Two-electron density-matrix bounds for H₃PSH⁺, (6e, 6o)

The model geometry is Cs, with these bond lengths in Å: P–S 2.05; P–H1, P–H2 1.41; P–H3 1.40; S–H4 1.35. Angles: H3–P–S 106°, H1–P–S 115°, H4–S–P 95°. Dihedrals: H1–P–S–H4 62°, H3–P–S–H4 180°. H is the Coulomb Hamiltonian of 6 electrons in the 6 natural orbitals of a ¹A′ CASSCF/cc-pVDZ solution, with 14 inner orbitals (11 a′, 3 a″) kept full. This finite model is defined by its integrals in double precision, and its lower bounds say nothing about the continuum.

Orbitals (Cs labels; main atomic weights):
1 (a′): σ(P–H1, P–H2); H1/H2 1s 40%, P 3p 32%
2 (a′): σ(S–H4); S 3p 56%, H4 1s 39%
3 (a″): σ(P–H1, P–H2); H1/H2 1s 51%, P 3p 45%
4 (a′): σ*(P–H, S–H); H4 1s 30%, H1/H2 1s 24%, S 3p 20%
5 (a′): σ*(P–H, S–H); H1/H2 1s 30%, H4 1s 23%, S 3p 18%
6 (a″): σ*(P–H1, P–H2); H1/H2 1s 47%, P 3p 45%

The determinant Φ with occupations |222000⟩ lies at −740.3332 hartree. E is H's lowest singlet eigenvalue, in millihartree (mEh) from there, and −E will be called the correlation energy. How closely does each positivity condition bound E, and what does it forbid?

Energy bounds are rounded outwards (lower ones down, upper ones up). The gaps and percentages that follow come from the printed numbers, and are rounded down where marked ≥.

⟨H⟩ is linear in the one- and two-electron density matrices (the moments), so its minimum under conditions that every state obeys is a lower bound, here certified in interval arithmetic. The minimizing moments are called the optimum. With annihilators a, occupations n = a†a and their total N, ⟨B†B⟩ ≥ 0 for any linear combination B of monomials aa (D), a†a† (Q) or a†a (G). For aaa (T1) or a†aa (T2), the three-electron terms cancel in ⟨B†B + BB†⟩ ≥ 0. The moments are spin-invariant, and obey the sum rules ⟨X(N − 6)⟩ = ⟨XS_z⟩ = 0 for X = 1 or a†a. So the 6 electrons form 6 singlet and 9 triplet pairs, as do the 6 holes. The 204 distinct moments fill blocks of these sizes.
operators | A′ | A″
D, Q, spin 0 | 13 | 8
D, Q, spin 1 | 7 | 8
G, spin 0 | 20 | 16
G, spin 1 | 20 | 16
T1, spin 1/2 | 36 | 34
T1, spin 3/2 | 8 | 12
T2, spin 1/2 | 112 | 104
T2, spin 3/2 | 44 | 46

H couples Φ by V = 100 mEh to a function with occupations |202110⟩ that lies Δ = 1870 above it, so those two alone reach about Δ/2 − √(V² + Δ²/4) = −5.3. Full CI (95 ¹A′ functions) gives a state Ψ with the leading weights |222000⟩ 0.969, |202110⟩ 0.0052, |121011⟩ 0.0044, |121101⟩ 0.0039, |202200⟩ 0.0038, |220002⟩ 0.0034 and occupations 1.983, 1.977, 1.977, 0.024, 0.022, 0.017. Ψ proves E ≤ −45.6730 and is numerically exact, so a lower bound's gap to that is its own slack. Among cheaper upper bounds, CISD (31 functions) gives −44.74, CISDT (64 functions) gives −44.77 and CISDTQ (89 functions) gives −45.6680.

In the ladder, Pauli caps each spin orbital at one electron. An eigenvalue is the least value of a condition's mean square over B with coefficients of norm 1, and the last column has those below −10⁻⁵ of the next two conditions, at each optimum.
conditions | E ≥ | gap | gap over −E | seconds | eigenvalues
D | −1591 | 1545.327 | 3383% | 0.02 | Q −2.0, G −6.0
D+Pauli | −1167 | 1121.327 | 2455% | 0.02 | Q −1.0, G −1.7
DQ | −75.6 | 29.927 | 66% | 0.02 | G −0.21, T1 −0.036
DG | −46.567 | 0.894 | 2.0% | 0.04 | Q −0.014, T1 −0.012
DQG | −46.123 | 0.450 | 0.99% | 0.05 | T1 −0.0011, T2 −0.0016
DQG+T1 | −45.7044 | 0.0314 | 0.069% | 0.09 | T2 −0.00037
DQG+T2 | −45.6739 | 0.0009 | 0.0020% | 0.3 | –
DQG+T1+T2 | −45.6739 | 0.0009 | 0.0020% | 0.4 | –

D alone lets orbital 1 [σ(P–H1, P–H2)] hold 3.00 electrons, and Pauli closes 27% of the D gap.

The D+Pauli optimum violates Q, for example on orbital 2 [σ(S–H4)]. For B = a†₂↑a†₂↓, B†B = (1−n₂↑)(1−n₂↓) = 1 − n₂↑ − n₂↓ + n₂↑n₂↓ has the mean 0.011 in Ψ, but −0.925 in that optimum. In all, Q closes 97% of the D+Pauli gap. Imposing this inequality alone gives E ≥ −869, or 27% of the gain from Q.

The DQ optimum violates G, for example on orbitals 1, 3 [σ(P–H1, P–H2)]. Take B₁ = a†₁↑a₃↓ and B₂ = a†₃↑a₁↓.
rounded mean of | Ψ | DQ
B₁†B₁ = (1−n₁↑)n₃↓ = n₃↓ − n₁↑n₃↓ | 0.004 | −0.004
B₂†B₂ = n₁↓(1−n₃↑) = n₁↓ − n₁↓n₃↑ | 0.007 | −0.004
B₁†B₂ = a†₃↓a₁↑a†₃↑a₁↓ = −a†₃↑a†₃↓a₁↓a₁↑ | −0.005 | −0.011
The last column's −0.004 for B₁ is already impossible, and the cross term makes it worse. For B = B₁ + B₂, ⟨B†B⟩ = −0.004 − 0.004 − 2×0.011 = −0.030, against 0.001 in Ψ. In all, G closes 98% of the DQ gap. Imposing this 2×2 block alone gives E ≥ −72.4, or 11% of the gain from G. All of G on these 2 orbitals gives E ≥ −69.4, or 21% of that gain.

The DG optimum violates Q, for example on orbitals 2 [σ(S–H4)], 3 [σ(P–H1, P–H2)] and 4, 5 [σ*(P–H, S–H)]. Take B₁ = a†₂↑a†₅↓, B₂ = a†₃↑a†₃↓ and B₃ = a†₂↑a†₄↓.
rounded mean of | Ψ | DG
B₁†B₁ = (1−n₂↑)(1−n₅↓) = 1 − n₂↑ − n₅↓ + n₂↑n₅↓ | 0.0067 | 0.0051
B₂†B₂ = (1−n₃↑)(1−n₃↓) = 1 − n₃↑ − n₃↓ + n₃↑n₃↓ | 0.0073 | 0.0048
B₃†B₃ = (1−n₂↑)(1−n₄↓) = 1 − n₂↑ − n₄↓ + n₂↑n₄↓ | 0.0048 | 0.0037
B₁†B₂ = a₅↓a₂↑a†₃↑a†₃↓ = a†₃↑a†₃↓a₅↓a₂↑ | 0.0000 | 0.0033
B₁†B₃ = −(1 − n₂↑)a†₄↓a₅↓ | 0.0054 | 0.0041
B₂†B₃ = a₃↓a₃↑a†₂↑a†₄↓ = a†₂↑a†₄↓a₃↓a₃↑ | 0.0000 | −0.0035
For B = B₁ − B₂ − B₃, the last column gives ⟨B†B⟩ = 0.0051 + 0.0048 + 0.0037 − 2×0.0033 − 2×0.0041 − 2×0.0035 = −0.0082, against 0.0080 in Ψ. In all, Q closes 50% of the DG gap. Imposing this 3×3 block alone gives E ≥ −46.565, or 0.5% of the gain from Q. All of Q on these 4 orbitals gives E ≥ −46.561, or 1.4% of that gain.

The DQG optimum violates T1, for example on orbitals 1, 3 [σ(P–H1, P–H2)] and 4, 5 [σ*(P–H, S–H)]. Take B₁ = a₄↓a₃↑a₁↑ and B₂ = a₅↓a₃↑a₁↑ (braces are anticommutators).
rounded mean of | Ψ | DQG
{B₁†, B₁} = n₁↑n₃↑n₄↓ + (1−n₁↑)(1−n₃↑)(1−n₄↓) = 1 − n₁↑ − n₃↑ − n₄↓ + n₁↑n₃↑ + n₁↑n₄↓ + n₃↑n₄↓ | 0.00662 | 0.00614
{B₂†, B₂} = n₁↑n₃↑n₅↓ + (1−n₁↑)(1−n₃↑)(1−n₅↓) | 0.00471 | 0.00375
{B₁†, B₂} = [n₁↑n₃↑ − (1−n₁↑)(1−n₃↑)]a†₄↓a₅↓ = −(1 − n₁↑ − n₃↑)a†₄↓a₅↓ | −0.00544 | −0.00517
In the last column the cross term's size exceeds the Cauchy–Schwarz limit √(0.00614×0.00375) = 0.00480. For B = B₁ + B₂, ⟨B†B + BB†⟩ = 0.00614 + 0.00375 − 2×0.00517 = −0.00045, against 0.00045 in Ψ. In all, T1 closes 93% of the DQG gap. Imposing this 2×2 block alone gives E ≥ −46.108, or 3.6% of the gain from T1. All of T1 on these 4 orbitals gives E ≥ −46.102, or 5.0% of that gain.

The DQG optimum violates T2, for example on orbitals 1, 3 [σ(P–H1, P–H2)], 4, 5 [σ*(P–H, S–H)] and 6 [σ*(P–H1, P–H2)]. Take B₁ = a†₁↓a₅↑a₃↑, B₂ = a†₁↓a₄↑a₃↑ and B₃ = a†₃↓a₆↑a₃↑.
rounded mean of | Ψ | DQG
{B₁†, B₁} = (1−n₁↓)n₃↑n₅↑ + n₁↓(1−n₃↑)(1−n₅↑) = n₁↓ − n₁↓n₃↑ − n₁↓n₅↑ + n₃↑n₅↑ | 0.0071 | 0.0083
{B₂†, B₂} = (1−n₁↓)n₃↑n₄↑ + n₁↓(1−n₃↑)(1−n₄↑) | 0.0069 | 0.0066
{B₃†, B₃} = n₃↑(1−n₃↓)n₆↑ + (1−n₃↑)n₃↓(1−n₆↑) | 0.0039 | 0.0030
{B₁†, B₂} = [(1−n₁↓)n₃↑ − n₁↓(1−n₃↑)]a†₅↑a₄↑ = −(n₁↓ − n₃↑)a†₅↑a₄↑ | −0.0004 | 0.0003
{B₁†, B₃} = −[n₃↑ + (1−n₃↑)]a†₃↓a†₅↑a₆↑a₁↓ = −a†₃↓a†₅↑a₆↑a₁↓ | 0.0037 | 0.0041
{B₂†, B₃} = −[n₃↑ + (1−n₃↑)]a†₃↓a†₄↑a₆↑a₁↓ = −a†₃↓a†₄↑a₆↑a₁↓ | 0.0034 | 0.0037
For B = B₁ + B₂ − 2B₃, the last column gives ⟨B†B + BB†⟩ = 0.0083 + 0.0066 + 4×0.0030 + 2×0.0003 − 4×0.0041 − 4×0.0037 = −0.0037, against 0.0004 in Ψ. In all, T2 closes 99.8% of the DQG gap. Imposing this 3×3 block alone gives E ≥ −46.059, or 14% of the gain from T2. All of T2 on these 5 orbitals gives E ≥ −45.8235, or 67% of that gain.

T2 closes 97% of the DQG+T1 gap. Its eigenvalue −0.00037 at that optimum belongs to B = 0.43 n₂↓a₂↑ − 0.39 n₄↑a₂↑ − 0.38 n₄↓a₂↑ + 0.30 a†₄↑a₅↑a₂↑ + 0.29 a†₄↓a₅↓a₂↑ + …

The optima's moments, here and above, are uncertified. In this selection, n with no arrow counts both spins, and S is an orbital's spin.
rounded mean of | Ψ | DQG+T1+T2 | DQG+T1 | DQG | DQ
n₁ | 1.983 | 1.983 | 1.983 | 1.982 | 1.976
n₂ | 1.977 | 1.977 | 1.977 | 1.977 | 1.976
n₃ | 1.977 | 1.977 | 1.977 | 1.978 | 1.976
n₄ | 0.024 | 0.024 | 0.024 | 0.024 | 0.024
n₅ | 0.022 | 0.022 | 0.022 | 0.021 | 0.024
n₆ | 0.017 | 0.017 | 0.017 | 0.019 | 0.024
a†₄↑a†₄↓a₂↓a₂↑ | −0.062 | −0.062 | −0.062 | −0.063 | −0.082
a†₆↑a†₆↓a₃↓a₃↑ | −0.059 | −0.059 | −0.059 | −0.067 | −0.104
a†₅↑a†₅↓a₂↓a₂↑ | −0.045 | −0.045 | −0.045 | −0.046 | −0.069
S₄·S₅ | −0.007 | −0.007 | −0.006 | −0.006 | −0.004
S₁·S₃ | −0.006 | −0.006 | −0.006 | −0.005 | −0.005

So −45.6739 ≤ E ≤ −45.6730. CISD provably holds at least 44.74/46.123 ≥ 97.0% of the correlation energy by DQG, and 44.74/45.6739 ≥ 97.9% by DQG+T1+T2.